Handy–Bessis bounds for the asymmetric double well 0.1x⁶ − 10x² + 4x

A particle on the whole line has H = ½p² + V, with V = 0.1x⁶ − 10x² + 4x and ħ = m = 1. V has a local minimum of −48.2 at x ≈ −2.45; a local minimum of −29.0 at x ≈ 2.35; a local maximum of 0.400 at x ≈ 0.200. Bound the lowest level, E₀.

Bounds, including derived ones, are rounded outwards (lower ones down, upper ones up). Widths come from the printed numbers.

The lowest state has no node, so μₜ = ∫xᵗψ dx are the moments of a positive measure. For a test function h, (H − E)h = R with
  R = −0.5h″ + (0.1x⁶ − 10x² + 4x − E)h.
At E = E₀, ∫Rψ dx = 0. Taking h = xᵗ gives
  0.1μₜ₊₆ − 10μₜ₊₂ + 4μₜ₊₁ − Eμₜ − 0.5t(t − 1)μₜ₋₂ = 0
With μ₀ = 1, in terms of E, μ₁, μ₂, μ₃, μ₄ and μ₅,
  μ₆ = 10E − 40μ₁ + 100μ₂
  μ₇ = 10Eμ₁ − 40μ₂ + 100μ₃
  μ₈ = 10 + 10Eμ₂ − 40μ₃ + 100μ₄
  μ₉ = 30μ₁ + 10Eμ₃ − 40μ₄ + 100μ₅

Their Hankel matrix must be positive. For instance,
  μ₄μ₆ − μ₅² = 10Eμ₄ − 40μ₁μ₄ + 100μ₂μ₄ − μ₅² ≥ 0
Where that fails, some h has R > 0, which the integral above forbids at E₀. At E = −46,
  h = x⁴ + 10x³ + 36.5x² + 57.6x + 33.48
  h″ = 12x² + 60x + 73
  R = 0.1x¹⁰ + x⁹ + 3.65x⁸ + 5.76x⁷ − 6.652x⁶ − 96x⁵ − 279x⁴ + 30x³ + 1568.6x² + 2753.52x + 1503.58
R is positive, with minimum 0.056 at x ≈ −2.43. As h > 0 too, the local energy E + R/h exceeds E, and E₀ > −46 (Barta).
At E = −40,
  h = x⁶ + 14.5x⁵ + 85x⁴ + 257.3x³ + 424.1x² + 362x + 125.79
  h″ = 30x⁴ + 290x³ + 1020x² + 1543.8x + 848.2
  R = 0.1x¹² + 1.45x¹¹ + 8.5x¹⁰ + 25.73x⁹ + 32.41x⁸ − 104.8x⁷ − 739.421x⁶ − 1653x⁵ + 173.2x⁴ + 8223.4x³ + 16644.1x² + 14211.26x + 4607.5
R is positive, with minimum 0.027 at x ≈ −2.02. Here h changes sign at x ≈ −2.92 and −1.82. Kept only where h < 0, so that hR < 0, the test function is a trial state of energy below E, so E₀ < −40.
The table has the best bounds found as more moments are used, each with an exactly checked h. Diagonalization guides the search for E. The interval's width is relative to the first excitation energy, E₁ − E₀ ≈ 8.84.

moments up to | matrix size | E₀ | width | seconds
x⁶ | 4 | ≥ −48.3 | — | 0.02
x⁸ | 5 | ≥ −48.3 | — | 0.03
x¹⁰ | 6 | ≥ −45.4 | — | 0.03
x¹² | 7 | [−45.2, −41.0] | 0.48 | 0.04
x¹⁴ | 8 | [−44.3, −42.3] | 0.23 | 0.05
x¹⁶ | 9 | [−43.88, −43.0] | 0.10 | 0.06
x²⁰ | 11 | [−43.625, −43.47] | 0.018 | 0.08
x²⁴ | 13 | [−43.597, −43.567] | 0.0034 | 0.1
x²⁸ | 15 | [−43.5847, −43.5765] | 9.3×10⁻⁴ | 0.2
x³² | 17 | [−43.5813, −43.5794] | 2.1×10⁻⁴ | 0.3
x⁴⁰ | 21 | [−43.580722, −43.58062] | 1.2×10⁻⁵ | 0.6

Any positive factor may multiply both the measure and the test function, which changes the recursion. With moments up to x¹⁶, and factors scaled to the diagonalized state's size:

factor | E₀ | width
exp(−0.02x²) | [−43.86, −43.0] | 0.097
exp(−0.04x²) | [−43.83, −43.0] | 0.094
exp(−0.1x²) | [−43.79, −42.9] | 0.10
exp(−0.0015x⁴) | [−43.84, −43.0] | 0.095
exp(−0.004x⁴) | [−43.80, −43.0] | 0.090
exp(−0.01x⁴) | [−43.73, −43.15] | 0.066

With the factor exp(−0.01x⁴),
  R = −0.5h″ + 0.04x³h′ + (0.0992x⁶ − 9.94x² + 4x − E)h
  0.0992μₜ₊₆ + 0.02(2t − 497)μₜ₊₂ + 4μₜ₊₁ − Eμₜ − 0.5t(t − 1)μₜ₋₂ = 0
At E = −45,
  h = x⁶ + 10x⁵ + 40x⁴ + 88x³ + 131x² + 138.15x + 73.36
  h′ = 6x⁵ + 50x⁴ + 160x³ + 264x² + 262x + 138.15
  h″ = 30x⁴ + 200x³ + 480x² + 528x + 262
  R = 0.0992x¹² + 0.992x¹¹ + 3.968x¹⁰ + 8.7296x⁹ + 3.2952x⁸ − 79.69552x⁷ − 298.922688x⁶ − 254.16x⁵ + 845.34x⁴ + 3016.315x³ + 5478.4016x² + 6246.19x + 3170.2
R is positive, with minimum 0.015 at x ≈ −2.46. Also h > 0, so E₀ > −45.
At E = −43,
  h = x⁸ + 16x⁷ + 109x⁶ + 412.8x⁵ + 951.3x⁴ + 1368.8x³ + 1204.76x² + 596.1x + 128.09
  h′ = 8x⁷ + 112x⁶ + 654x⁵ + 2064x⁴ + 3805.2x³ + 4106.4x² + 2409.52x + 596.1
  h″ = 56x⁶ + 672x⁵ + 3270x⁴ + 8256x³ + 11415.6x² + 8212.8x + 2409.52
  R = 0.0992x¹⁴ + 1.5872x¹³ + 10.8128x¹² + 40.94976x¹¹ + 84.74896x¹⁰ − 14.77504x⁹ − 830.787808x⁸ − 2837.53888x⁷ − 2980.807472x⁶ + 7777.984x⁵ + 32867.1664x⁴ + 53648.05x³ + 47208.0654x² + 22038.26x + 4303.11
R is positive, with minimum 0.0048 at x ≈ −2.69. Here h changes sign at x ≈ −3.06 and −1.60, so E₀ < −43.

moments up to | E₀ with this factor | width | seconds
x⁶ | ≥ −48.1 | — | 0.02
x⁸ | [−47.7, 0.8] | 5.5 | 0.03
x¹⁰ | [−45.5, −10.3] | 4.0 | 0.03
x¹² | [−44.6, −40.6] | 0.45 | 0.03
x¹⁴ | [−44.3, −43.09] | 0.14 | 0.04
x¹⁶ | [−43.73, −43.15] | 0.066 | 0.05
x²⁰ | [−43.624, −43.533] | 0.010 | 0.07
x²⁴ | [−43.592, −43.5763] | 0.0018 | 0.1
x²⁸ | [−43.5819, −43.5787] | 3.6×10⁻⁴ | 0.2
x³² | [−43.58111, −43.58034] | 8.7×10⁻⁵ | 0.2
x⁴⁰ | [−43.580687, −43.580653] | 3.8×10⁻⁶ | 0.4

Let E* be the lowest level for V = 0.1x⁶ − 10x² + 2x. With test functions exp(−0.01x⁴) h,
  R = −0.5h″ + 0.04x³h′ + (0.0992x⁶ − 9.94x² + 2x − E)h
  0.0992μₜ₊₆ + 0.02(2t − 497)μₜ₊₂ + 2μₜ₊₁ − Eμₜ − 0.5t(t − 1)μₜ₋₂ = 0
  μ₆ = (1250E − 2500μ₁ + 12425μ₂)/124
  μ₇ = (1250Eμ₁ − 2500μ₂ + 12375μ₃)/124
  μ₈ = (1250 + 1250Eμ₂ − 2500μ₃ + 12325μ₄)/124
At E = −41,
  h = x⁴ + 10x³ + 36.4x² + 57.1x + 32.93
  h′ = 4x³ + 30x² + 72.8x + 57.1
  h″ = 12x² + 60x + 72.8
  R = 0.0992x¹⁰ + 0.992x⁹ + 3.61088x⁸ + 5.66432x⁷ − 6.513344x⁶ − 96.2x⁵ − 297.904x⁴ − 82.49x³ + 1273.2758x² + 2376.96x + 1313.73
R is positive, with minimum 0.045 at x ≈ −2.44. Also h > 0, so E* > −41.
At E = −35,
  h = x⁶ + 15x⁵ + 91x⁴ + 285x³ + 486x² + 429.6x + 154.95
  h′ = 6x⁵ + 75x⁴ + 364x³ + 855x² + 972x + 429.6
  h″ = 30x⁴ + 300x³ + 1092x² + 1710x + 972
  R = 0.0992x¹² + 1.488x¹¹ + 9.0272x¹⁰ + 28.272x⁹ + 38.5112x⁸ − 101.48368x⁷ − 809.60896x⁶ − 2091.7x⁵ − 1051.96x⁴ + 6543.96x³ + 15782.997x² + 14490.9x + 4937.25
R is positive, with minimum 0.090 at x ≈ −2.00. Here h changes sign at x ≈ −2.94 and −1.84, so E* < −35.
Moments up to x⁴⁰ put E* in [−38.815575, −38.815525], and E* − E₀ in [4.765078, 4.765162].